The first gap of a non-separable two-dimensional optical lattice, without searching the zone

An atom in the infinite continuum has H = −(∂x² + ∂y²) + V, of period 2π in each coordinate, with

V = −1.5 C₁ − 2 C₂ + 0.4 C₃ + C₄ + 0.6 C₅
C₁ = cos x
C₂ = cos y
C₃ = cos 2x
C₄ = cos 2y
C₅ = cos 2x cos 2y

All quantities are dimensionless, and Eₙ(k) is the nth Bloch level. Bound Δ = min E₂(k) − max E₁(k).

Bounds are rounded outwards (lower ones down, upper ones up). Percentages and bounds on Δ come from the printed numbers.

First compare with separable potentials. For factors in [−1, 1], a product falls short of 1 by at most the sum of their shortfalls, and is at most the mean of their squares. Both bounds are exact at the origin:

−1 + cos 2x + cos 2y ≤ C₅ ≤ 1/2 + (1/4) cos 4x + (1/4) cos 4y
V ≥ V₋ = −0.6 − 1.5 cos x + cos 2x − 2 cos y + 1.6 cos 2y
V ≤ V₊ = 0.3 − 1.5 cos x + 0.4 cos 2x + 0.15 cos 4x − 2 cos y + cos 2y + 0.15 cos 4y

Their bands are sums of one-dimensional bands, whose edges are periodic or antiperiodic levels. Leaving out the constants:

axis | V₋: band 1 starts above | V₋: band 2 starts above | V₊: band 1 ends below
x | −0.576 | 0.221 | −0.608
y | −0.861 | −0.138 | −0.851

So E₁ ≤ 0.3 − 0.608 − 0.851 = −1.159 and, exciting along y, E₂ ≥ −0.6 − 0.576 − 0.138 = −1.314. These bounds overlap, so they don't decide whether there is a gap.

Next put walls at x, y = ±π. Every Bloch state is allowed by free (Neumann) walls, and every state within hard (Dirichlet) walls obeys any Bloch condition. So at all k, E₂ is at least the second free level N₂, and E₁ at most the first hard level D₁. The box's states separate by parity. Term by term V ≥ −(1.5×1 + 2×1 + 0.4×1 + 1×1 + 0.6×1) = −5.5, and subdividing the cell proves V ≥ v = −3.02.

The factor cosⁿ(x/2) vanishes on the walls, and has ⟨−∂x²⟩ = n²/(8n − 4) and ⟨cos hx⟩ = n!²/[(n − h)!(n + h)!]. The product with n = 2 and 2 has kinetic energy 1/3 + 1/3, and ⟨C₁⟩ = 2/3, ⟨C₂⟩ = 2/3, ⟨C₃⟩ = 1/6, ⟨C₄⟩ = 1/6 and ⟨C₅⟩ = 1/36. So D₁ ≤ −1.416, which with the bound from V₋ gives Δ ≥ 0.102.

N₂ is the least of the second all-even free level and the other parities' lowest ones.

In large bases of sines and cosines, Ritz's method and a Schur complement, with V ≥ −3.02 on the omitted functions, give:

walls | first function | its energy | lowest level | second level
free | 1 | 0 | [−1.489, −1.488] | [0.663, 0.664]
free | sin(y/2) | 1.25 | [−0.52673, −0.52672] | –
free | sin(x/2) | 1 | [−0.414, −0.413] | –
free | sin(x/2) sin(y/2) | 2.25 | [0.740, 0.741] | –
hard | cos(x/2) cos(y/2) | −1.25 | [−1.45825, −1.45824] | –

So N₂ ≥ −0.52673, from the sin(y/2) level, D₁ ≤ −1.45824, and Δ ≥ 0.93151. Conversely, E₂ ≤ −0.52672 at k = (0, 1/2) and E₁ ≥ −1.45825 at (1/2, 1/2), so Δ ≤ 0.93153. Reflected in the walls, a box's states are Bloch states, and here the walls lose nothing within the precision. Smaller bases, with at least one function for each level, fall short of that upper bound on Δ as follows.

kinetic energy up to | free functions | N₂ ≥ | D₁ ≤ | Δ ≥ | relative shortfall | time
1 | 6 | −2.49 | −1.24 | −1.25 | 234% | 7 ms
2.5 | 13 | −1.38 | −1.42 | 0.04 | 96% | 16 ms
5 | 22 | −0.548 | −1.423 | 0.875 | 6.1% | 10 ms
10 | 39 | −0.5288 | −1.4546 | 0.9258 | 0.62% | 9 ms
20 | 71 | −0.52677 | −1.45818 | 0.93141 | 0.013% | 12 ms
40 | 139 | −0.52673 | −1.45824 | 0.93151 | 0.0021% | 15 ms

Moving one pair of walls to 0 and 2π gives N₂ ≥ −1.471 and D₁ ≤ −0.403 for x; N₂ ≥ −1.476 and D₁ ≤ −0.513 for y. Each of these fails to separate the bands.